A Delsarte–Yudin test of orthogonal simplices with 3, 4 and 4 vertices as a ground state of exp(−2r²) on S⁷

N = 11 classical particles lie on the unit sphere in ℝ⁸, and r is the chord between two. The energy E sums exp(−2r²) over all 55 pairs, and E₀ is its minimum. The candidate is the vertices of regular simplices of 3, 4 and 4 points, centred at 0 in mutually orthogonal subspaces.

Bounds are rounded outwards (lower ones down, upper ones up). Unlike other decimals, differences from a bound (also as percentages) use its printed value, and shares of the slack are rounded so that they add up.

The simplices contain 3 pairs with inner product −1/2 and 12 pairs with inner product −1/3, and the other 40 pairs are orthogonal.

With t = x·y = 1 − r²/2, a pair has f(t) = exp(4t − 4). The zonal polynomials of S⁷ are P₁ = t, P₂ = (8t² − 1)/7, P₃ = (10t³ − 3t)/7, P₄ = (40t⁴ − 20t² + 1)/21, P₅ = (56t⁵ − 40t³ + 5t)/21, … Decimals are calculated from unrounded values, and then rounded.
t | partners n (mean) | f | P₂ | P₃ | P₄ | P₅
−1/2 | 6/11 | 0.0024788 | 1/7 | 1/28 | −1/14 | 1/28
−1/3 | 24/11 | 0.0048279 | −1/63 | 17/189 | −59/1701 | −101/5103
0 | 80/11 | 0.018316 | −1/7 | 0 | 1/21 | 0
So E/N = ½ Σ n f = 0.07255. The candidate's structure factors S_k = 1 + Σ n P_k are S₁ = 0, S₂ = 1/231, S₃ = 1685/1386, S₄ = 7682/6237, S₅ = 36535/37422, so it's a 1-design. Any configuration's S_k are sums of squares, and for h = Σ c_k P_k,
2E/N = 11c₀ − h(1) + Σ n (f − h) + Σ_(k≥1) c_k S_k.
A bound needs h ≤ f and c₁, c₂, … ≥ 0.

Interpolating f at its own −1/2, −1/2, −1/3, −1/3, 0, 0 gives Newton coefficients 0.0024788, 0.009915, 0.025081, 0.037312, 0.053993, 0.054117, and h = 0.041892 + 0.1349 P₁ + 0.19027 P₂ + 0.1551 P₃ + 0.075699 P₄ + 0.020294 P₅. It proves E₀/N ≥ −0.0787, and misses the candidate by (c₂S₂ + c₃S₃ + c₄S₄ + c₅S₅)/2 ≈ 0.151.

In an ideal 2-design, the 10 partners would have Σt = −1, Σt² = 3/8. Radau quadrature puts them at −1 and the root of 72t + 5, with weights 0.33, 9.67. The divided differences of f at −1, −5/72, −5/72 are
order 0: 0.00033546, 0.013873, 0.013873
order 1: 0.014548, 0.055494
order 2: 0.044001
Newton's products expand as
t + 1 = 1 + P₁
(t + 1)(t + 5/72) = 7/36 + (77/72) P₁ + (7/8) P₂
So h = 0.02344 + 0.061605 P₁ + 0.038501 P₂. The slack f − h = (t + 1)(t + 5/72)² f⁽³⁾(ξ)/6 is nonnegative, like every derivative of f. Hence E₀/N ≥ (11c₀ − h(1))/2 ≈ (11 × 0.02344 − 0.12355)/2, and
0.06714 ≤ E₀/N ≤ 0.07255.

These bounds differ by 0.00541, which is 7.5% of the upper bound. Of the slack, 21.9% comes from t = −1/2, 51.2% from t = −1/3, 25.3% from t = 0 and 1.6% from S₂. The candidate is not a ground state: numerical descent reaches a verified E/N ≤ 0.07130, which is below the candidate's E/N by 0.00125, or 23% of the gap. So 0.06714 ≤ E₀/N ≤ 0.07130.

Lower degrees give 0.061 (degree 1, contacts at −0.1).